Is there a complete gap above band 1 of a centred rectangular lattice with plane group c2mm?

An atom in the infinite continuum has H = −∇² + V with

V = −2 cos x cos y.

The coordinates are the phases bᵢ·r of the conventional cell's reciprocal basis, so ∇² = ∂x² + 0.75∂y², with energies in units of ħ²b₁²/2m. Reciprocal vectors G = (h, j) have integer entries with h + j even, and |G|² = h² + 0.75j². Bound Δ = min E₂(k) − max E₁(k), over the whole Brillouin zone of the primitive cell.

Bounds are rounded outwards (lower ones down, upper ones up), and squared distances are rounded up. Percentages and bounds on Δ come from the printed numbers, unless marked “before rounding” or “by slope”.

Term by term, V ≥ v = −(2×1) = −2. Treated as separate oscillators (uncertified), the wells give Δ ≈ 1.7.

well at (in units of π) | per primitive cell | V | curvatures κ | quanta √(2κ) | lowest level
(0, 0) | 1 | −2.00 | 1.50, 2.00 | 1.73, 2.00 | −0.14

Symmetry and time reversal leave 1/4 of the zone, a quadrilateral with corners Γ = (0, 0), (0, 1), (7/8, 0) and (1/8, 1), where |k|² ≤ 49/64. Plane waves up to a cutoff give upper bounds. On the rest H(k) ≥ d(G) = (|G| − |k|max)² − 2. If every d exceeds 1.5, subtracting Σ V|G⟩⟨G|V/(d − 1.5) over them (Schur) gives a lower matrix, whose levels below 1.5 are lower bounds at every k. Where a coarse search puts the edges, the two matrices give:

G² up to | waves | least d | E₁ at (0, 1) | E₂ at (1/2, 1/2)
4 | 9 | (√7 − 0.875)² − 2 ≈ 1.1 | ≤ −0.198, no lower bound | ≤ 0.641, no lower bound
12 | 23 | (√15.75 − 0.875)² − 2 ≈ 7.6 | [−0.25861, −0.25796] | [0.59318, 0.59379]
27 | 47 | (√27.75 − 0.875)² − 2 ≈ 17.3 | [−0.258327, −0.258326] | [0.593425, 0.593426]

With 47 waves, the symmetry points and corners show that Δ ≤ 0.594 + 0.259 = 0.853:

k | levels for V = 0 | E₁ | E₂
Γ | 0, 7/4 (×4) | [−0.509, −0.508] | [1.376, 1.377]
(1/2, 1/2) | 7/16 (×2) | [−0.382, −0.381] | [0.593, 0.594]
(0, 1) | 3/4 (×2) | [−0.259, −0.258] | [0.595, 0.596]
(7/8, 0) | 0.77 (×3) | [−0.269, −0.268] | [0.610, 0.611]

In between, use that H(k) − |k|² is affine in k. Cut the domain into six cells and freeze the lowest state of each centre. Its energy is at least E₁ and convex in k, so the corners prove E₁ ≤ −0.120, as the worst cell keeps the better bound that the same test gave on a larger cell, from which it was cut:

corners | top Ritz value there | bound kept from a larger cell
Γ, (0, 1), (1/16, 1/2) | −0.403, −0.027, −0.401 | −0.120 on Γ, (0, 1), (1/8, 1)
Γ, (7/16, 0), (1/2, 1/2) | −0.436, −0.395, −0.241 | –
Γ, (1/2, 1/2), (1/16, 1/2) | −0.437, −0.240, −0.384 | –
(1/16, 1/2), (0, 1), (1/8, 1) | −0.285, −0.212, −0.219 | –
(1/16, 1/2), (1/2, 1/2), (1/8, 1) | −0.330, −0.316, −0.151 | –
(7/16, 0), (7/8, 0), (1/2, 1/2) | −0.351, −0.163, −0.307 | –

For E₂, cut the domain afresh, and in each cell add to the lower matrix a large multiple of the projector on the centre's lowest state. That has rank one, so the least eigenvalue μ is still at most E₂. For any point c, μ − |k − c|² is concave in k, so its least value at the corners bounds the whole cell. With rounded entries this gives E₂ ≥ 0.461, as the worst cell keeps the better bound that the same test gave on a larger cell, from which it was cut:

corners | μ there | c | squared distance to c | least difference | bound kept from a larger cell
Γ, (0, 1), (1/8, 1) | 1.168, 0.472, 0.478 | (0.04, 0.96) | 0.693, 0.003, 0.009 | 0.469 | –
Γ, (7/16, 0), (1/2, 1/2) | 1.356, 0.878, 0.458 | (1/2, 1/2) | 0.438, 0.192, 0 | 0.458 | 0.461 on Γ, (7/8, 0), (1/2, 1/2)
Γ, (1/2, 1/2), (1/16, 1/2) | 1.328, 0.467, 0.844 | (1/2, 1/2) | 0.438, 0, 0.192 | 0.467 | –
(1/16, 1/2), (5/16, 3/4), (1/8, 1) | 0.765, 0.611, 0.537 | (0.13, 0.99) | 0.185, 0.077, 0.001 | 0.534 | –
(1/16, 1/2), (1/2, 1/2), (5/16, 3/4) | 0.801, 0.577, 0.597 | (0.43, 0.59) | 0.142, 0.011, 0.034 | 0.563 | –
(7/16, 0), (7/8, 0), (1/2, 1/2) | 0.852, 0.583, 0.560 | (0.67, 0.27) | 0.109, 0.097, 0.069 | 0.486 | –

Conversely, E₁ ≥ −0.2583269 at (0, 1) and E₂ ≤ 0.5934259 at (1/2, 1/2), so Δ ≤ 0.8517528. The slack is the distance to that, as a share of its size. Now bisect the worst cell repeatedly, each half keeping its parent's bound if that is better. Here the corner values and distances aren't rounded. For comparison, the last column uses only that √(E + 2) has slope at most 1 in k, with at least as many cells.

cells | max E₁ ≤ | min E₂ ≥ | Δ ≥ | slack | time | Δ ≥, by slope
2 + 2 | 0.032 | 0.121 | 0.089 | 90% | 7 ms | −2.428
6 + 6 | −0.120 | 0.461 | 0.581 | 32% | 30 ms | −1.291
24 + 24 | −0.243 | 0.570 | 0.813 | 4.5% | 0.1 s | −0.001
100 + 100 | −0.2583262 | 0.5934192 | 0.8517454 | 0.00087% | 0.6 s | 0.518

So 0.8517454 ≤ Δ ≤ 0.8517528, and the gap is complete. Before rounding, the cutoff's uncertainty in the two levels behind the upper bound makes up 15% of this interval. Discarding the cells whose bounds rule them out puts the maximum within 0.0021 of (0, 1) and the minimum within 0.0069 of (1/2, 1/2), up to symmetry, so the gap is indirect. The oscillator estimate is about 2.0 times the gap.

The same proof at other depths gives:

V scaled by | max E₁ | min E₂ | Δ
0.25 | [0.586, 0.587] | [0.539, 0.540] | [−0.048, −0.046]
0.5 | [0.325, 0.326] | [0.597, 0.598] | [0.271, 0.273]
0.75 | [0.041, 0.042] | [0.613, 0.614] | [0.571, 0.573]
1 | [−0.2583269, −0.2583262] | [0.5934192, 0.5934259] | [0.8517454, 0.8517528]

The gap opens between 0.25 and 0.5 times this depth.